A sum of squares for three coupled anharmonic coordinates

(a) A particle in three dimensions has H = −∇² + V with V = x⁴ + x²y²/4 + 4x²z² + z⁴/4 + 4y² (ħ²/2m = 1). E₀ is its lowest energy. Enclose E₀ between a sum of squares and a Gaussian.
(b) As in (a), with V = x⁴ + x²y²/4 + 4x²z² + 2z⁴ + 4y².
(c) As in (a), with V = x⁴ + x²y²/4 + 4x²z² + 9z⁴ + 4y².

Bounds are rounded outwards (lower ones down, upper ones up). Gaps and percentages come from the rounded numbers as printed.

(a) For any real vector field W, H = ΣAᵢ†Aᵢ + U with Aᵢ = ∂ᵢ + Wᵢ and U = V + div W − |W|². So E₀ ≥ min U.

W = (x, y, z) has div W = 3 and |W|² = x² + y² + z², so
  U = x⁴ + x²y²/4 + 4x²z² + z⁴/4 − x² + 3y² − z² + 3
    = (x² + z²/2 − 1)² + x²y²/4 + 3x²z² + x² + 3y² + 2
and E₀ ≥ 2.

W = (6x/5, 2y, 4z/5) has div W = 4 and |W|² = 36x²/25 + 4y² + 16z²/25, so
  U = x⁴ + x²y²/4 + 4x²z² + z⁴/4 − 36x²/25 − 16z²/25 + 4
    = (x² + 3z²/10 − 18/25)² + (4/25)(z² − 13/20)² + x²y²/4 + 17x²z²/5 + 1707/500
and E₀ ≥ 1707/500 > 3.41.

Upper bound. Let ψ² be Gaussian with variances (α, β, δ) and mean 0, so that its kinetic energy is 1/(4α) + 1/(4β) + 1/(4δ). Here ⟨V⟩ = 3α² + αβ/4 + 4αδ + 3δ²/4 + 4β. With α = 1/4, β = 1/4 and δ = 1/3, E₀ ≤ (1 + 1 + 3/4) + (3/16 + 1/64 + 1/3 + 1/12 + 1) = 839/192 < 4.37.

So 3.41 ≤ E₀ ≤ 4.37, a gap of 22% of the zero-point energy. Numerically (uncertified) E₀ ≈ 4.286. On the same scale the lower bounds 2.00 and 3.41 miss it by 53% and 20%, and the upper by 2.0%.

(b) W = (3x/2, 3y/2, 3z/2) has div W = 9/2 and |W|² = 9x²/4 + 9y²/4 + 9z²/4, so
  U = x⁴ + x²y²/4 + 4x²z² + 2z⁴ − 9x²/4 + 7y²/4 − 9z²/4 + 9/2
    = (x² + z² − 9/8)² + z⁴ + x²y²/4 + 2x²z² + 7y²/4 + 207/64
and E₀ ≥ 207/64 > 3.23.

W = (5x/4, 2y, 3z/2) has div W = 19/4 and |W|² = 25x²/16 + 4y² + 9z²/4, so
  U = x⁴ + x²y²/4 + 4x²z² + 2z⁴ − 25x²/16 − 9z²/4 + 19/4
    = (x² + 5z²/4 − 25/32)² + (7/16)(z² − 19/56)² + x²y²/4 + 3x²z²/2 + 229/56
and E₀ ≥ 229/56 > 4.08.

Upper bound. Here ⟨V⟩ = 3α² + αβ/4 + 4αδ + 6δ² + 4β. With α = 1/4, β = 1/4 and δ = 1/4, E₀ ≤ (1 + 1 + 1) + (3/16 + 1/64 + 1/4 + 3/8 + 1) = 309/64 < 4.83.

So 4.08 ≤ E₀ ≤ 4.83, a gap of 16% of the zero-point energy. Numerically (uncertified) E₀ ≈ 4.754. On the same scale the lower bounds 3.23 and 4.08 miss it by 32% and 14%, and the upper by 1.6%.

(c) W = (3x/2, 3y/2, 3z/2) has div W = 9/2 and |W|² = 9x²/4 + 9y²/4 + 9z²/4, so
  U = x⁴ + x²y²/4 + 4x²z² + 9z⁴ − 9x²/4 + 7y²/4 − 9z²/4 + 9/2
    = (x² + z² − 9/8)² + 8z⁴ + x²y²/4 + 2x²z² + 7y²/4 + 207/64
and E₀ ≥ 207/64 > 3.23.

W = (4x/3, 2y, 7z/3) has div W = 17/3 and |W|² = 16x²/9 + 4y² + 49z²/9, so
  U = x⁴ + x²y²/4 + 4x²z² + 9z⁴ − 16x²/9 − 49z²/9 + 17/3
    = (x² + 2z² − 8/9)² + 5(z² − 17/90)² + x²y²/4 + 2537/540
and E₀ ≥ 2537/540 > 4.69.

Upper bound. Here ⟨V⟩ = 3α² + αβ/4 + 4αδ + 27δ² + 4β. With α = 1/3, β = 1/4 and δ = 1/6, E₀ ≤ (3/4 + 1 + 3/2) + (1/3 + 1/48 + 2/9 + 3/4 + 1) = 803/144 < 5.58.

So 4.69 ≤ E₀ ≤ 5.58, a gap of 16% of the zero-point energy. Numerically (uncertified) E₀ ≈ 5.511. On the same scale the lower bounds 3.23 and 4.69 miss it by 41% and 15%, and the upper by 1.3%.